The spin of seven strongly repelling electrons on an eight-dot piece of the triangular lattice

The dots, with one orbital each, lie on a triangular grid:

 1   2   3
   4       5
     6   7   8

The 10 nearest-neighbour bonds are 1–2–3, 6–7–8, 1–4, 2–4, 3–5, 4–6, 5–7 and 5–8. The Hamiltonian is H = −t Σ hᵢⱼ + U Σ nᵢ↑nᵢ↓, where hᵢⱼ = Σσ (c†ᵢσ cⱼσ + h.c.) hops along a bond. Here t = 1, so energies are in units of t.

This finite Hubbard model holds seven electrons, and E(S) is its lowest energy with total spin S. Which spin does the ground state have at large U, and from which U on can that be proved?

Each U that suffices for the proof is rounded up, as are bounds marked ≤. Ratios come from the printed numbers.

The one-electron levels are −2.56155, −2, −1, 0, 1 (twice), 1.56155 and 2. The fully polarized state fills the lowest seven, for an energy of −2.0000 at any U. There is one hole, and the product of the matrix elements −t is negative around the loop through dots 1, 2 and 4, so Nagaoka's sign condition fails. Let T be the hopping, P project on states with no doubly occupied dot, and Q = 1 − P. At U = ∞ only PTP is left.

S | multiplets in P | in Q | lowest of T | lowest of PTP
1/2 | 112 | 2240 | −11.1231 | −2.49172
3/2 | 112 | 1232 | −9.1231 | −2.52077
5/2 | 48 | 168 | −6.1231 | −2.40232
7/2 | 8 | 0 | −2.0000 | −2.00000

The quartet wins at U = ∞, and since that state feels no repulsion, its energy E* ≈ −2.52077 is an upper bound at every U. For another spin, let γ be the height of PTP above E*, and κ the depth of T below E*, so that Q(H − E*)Q ≥ U − κ. With B = QTP, the Schur complement shows that this spin lies above E* once U > κ + ‖B(PTP − E*)⁻¹B†‖, and more crudely once U > κ + ‖B‖²/γ. For S = 1/2 the crude value is about 8.6023 + 23.675/0.02905. Keeping all of QHQ gives the exact U at which the spin passes E*. Each value is rounded up and verified (6.9 s in all), and covers every larger U. S = 7/2 has no states in Q, and stays above E*.

S | κ | γ | ‖B‖² | U that suffices: crude | with the resolvent | with all of QHQ
1/2 | 8.6023 | 0.02905 | 23.675 | 824 | 757 | 748
5/2 | 3.6023 | 0.11845 | 10.661 | 93.7 | 81.4 | 76.5

So the ground state is a quartet for every U ≥ 748. The crude test asks for 1.10 times that, and the resolvent for 1.01 times. The quartet's own energy is lower at finite U, and an upper bound found at one U holds for all smaller U. Using it in place of E* extends the proof a step at a time.

from U | E(3/2) ≤ | first other spin to reach it | proved down to U
748 | −2.5419 | 1/2 | 434
434 | −2.5573 | 1/2 | 333
333 | −2.5684 | 1/2 | 285
285 | −2.5765 | 1/2 | 258
258 | −2.5823 | 1/2 | 242
242 | −2.5864 | 1/2 | 231
231 | −2.5896 | 1/2 | 224

Together these prove S = 3/2 for all U ≥ 224, and one more step would gain under 3%. Uncertified values of E(S) − E*, for the spins that depend on U, are:

U | S = 1/2 | S = 3/2 | S = 5/2
10 | −2.076 | −1.569 | −0.721
20 | −1.065 | −0.797 | −0.325
50 | −0.412 | −0.321 | −0.062
100 | −0.191 | −0.160 | 0.028
200 | −0.080 | −0.080 | 0.073
500 | −0.014 | −0.032 | 0.100
1000 | 0.007 | −0.016 | 0.109

Other electron numbers N < 8 go the same way.

N | E* | other S | κ | γ | ‖B‖² | U with the resolvent | with all of QHQ
2 | −4.7053 (S = 0) | 1 | −0.1438 | 0.1438 | 0.00 | 0 | 0
3 | −5.6342 (S = 1/2) | 3/2 | −0.0727 | 0.0727 | 0.00 | 0 | 0
4 | −5.9644 (S = 0) | 1 | 2.1587 | 0.0385 | 11.49 | 206 | 202
4 | the same | 2 | −0.4029 | 0.4029 | 0.00 | 0 | 0
5 | −5.7282 (S = 1/2) | 3/2 | 2.3949 | 0.4286 | 11.49 | 26 | 21.6
5 | the same | 5/2 | −1.1667 | 1.1667 | 0.00 | 0 | 0
6 | −4.6568 (S = 0) | 1 | 5.4663 | 0.0356 | 20.51 | 536 | 529
6 | the same | 2 | 2.4663 | 0.7058 | 11.14 | 16.6 | 12.3
6 | the same | 3 | −1.0953 | 1.0953 | 0.00 | 0 | 0